Bottom of the lowest band, from local energies, in a one-dimensional lattice without a centre of inversion

A particle in the infinite continuum has H = −∇² + V, where

V = 3 C₁ + 2 C₂ − 1.5 C₃
C₁ = sin x
C₂ = cos 2x
C₃ = sin 2x

Here x is the position times the lattice's wave number b, and energies are in units of ħ²b²/2m. Bound the least energy E₀, which is measured from V's mean.

Bounds are rounded outwards (lower ones down, upper ones up). Percentages come from the printed numbers.

Term by term V ≥ −(3×1 + 2×1 + 1.5×1) = −6.5, and subdividing the cell proves V ≥ v = −5.39. To improve on E₀ ≥ −5.39, write H = (∇ + ∇S)†·(∇ + ∇S) + ε, with S real and periodic. Here ε = V + ∇²S − |∇S|² is the local energy of exp(−S). The first term is nonnegative and annihilates exp(−S), so min ε ≤ E₀ ≤ max ε (Barta).

Build S from C₁, C₂ and C₃. Each symmetrized wave C below has −∇²C = tC, so its coefficient in ∇Cᵢ·∇Cⱼ is that in CᵢCⱼ times (tᵢ + tⱼ − t)/2.

wave | t | size at most
C₁ | 1 | 1
C₂ | 4 | 1
C₃ | 4 | 1
C₄ = cos x | 1 | 1
C₅ = cos 3x | 9 | 1
C₆ = sin 3x | 9 | 1
C₇ = cos 4x | 16 | 1
C₈ = sin 4x | 16 | 1

C₁² = 1/2 − (1/2) C₂, so |∇C₁|² = 1/2 + (1/2) C₂
C₁C₂ = −(1/2) C₁ + (1/2) C₆, so ∇C₁·∇C₂ = −C₁ − C₆
C₁C₃ = (1/2) C₄ − (1/2) C₅, so ∇C₁·∇C₃ = C₄ + C₅
C₂² = 1/2 + (1/2) C₇, so |∇C₂|² = 2 − 2 C₇
C₂C₃ = (1/2) C₈, so ∇C₂·∇C₃ = −2 C₈
C₃² = 1/2 − (1/2) C₇, so |∇C₃|² = 2 + 2 C₇

For S = s₁C₁ + s₂C₂ + s₃C₃, ε has mean −0.5 s₁² − 2 s₂² − 2 s₃², and its terms include C₁ times 3 − s₁ + 2 s₁s₂, C₂ times 2 − 4 s₂ − 0.5 s₁² and C₃ times −1.5 − 4 s₃.

The coefficients 3, 0.5 and −0.375 would make ∇²S cancel V. Tuned for a term-by-term estimate, S = 2 C₁ gives
ε = −2 + C₁ − 1.5 C₃.
The waves add up to at most 2.500 in size, so E₀ ≥ −4.50.

Tuned for the true minimum, S = 1.5 C₁ + 0.08 C₂ − 0.19 C₃ gives
ε = −1.21 + 1.74 C₁ + 0.555 C₂ − 0.74 C₃ + 0.57 C₄ + 0.57 C₅ + 0.24 C₆ − 0.0594 C₇ − 0.0608 C₈.
At x = 3π/2, ε ≈ −3.32, and subdivision proves −3.33 ≤ ε ≤ 1.1 everywhere.

Since min ε is concave in S, it can be maximized numerically, and then proved by subdivision. The listed waves join S in order of their terms' sizes in the last ε above. The shortfall is measured from the upper end of −3.0796488 ≤ E₀ ≤ −3.0796487, which Ritz's method and a Schur complement give in 55 fully symmetric functions (the ground state is positive, so it has that symmetry).

waves in S | rounded coefficients of C₁, C₂, C₃ | E₀ ≥ | relative shortfall | time
C₁, C₂ and C₃ | 1.5, 0.08, −0.19 | −3.308 | 7.4% | 26 ms
+ C₄, C₅ | 2.2, −0.01, −0.05 | −3.0842 | 0.15% | 34 ms
+ C₆, C₇, C₈ | 2.3, −0.05, −0.06 | −3.08048 | 0.027% | 28 ms
+ 8 more from the previous row's ε | 2.4, −0.11, −0.07 | −3.079680 | 0.0010% | 85 ms

Add one wave to C₁, C₂ and C₃ and optimize again. C₄ with a rounded coefficient of 0.47 gives E₀ ≥ −3.095 (removing 93% of the shortfall), C₅ with 0.064 gives −3.149 (70%), C₆ with −0.041 gives −3.270 (17%), C₇ with −0.012 gives −3.245 (28%) and C₈ with −0.017 gives −3.189 (52%).

Second-order perturbation theory gives −3²×(1/2)/1 − 2²×(1/2)/4 − 1.5²×(1/2)/4 ≈ −5.281, which is provably too low, by about 71% of |E₀|.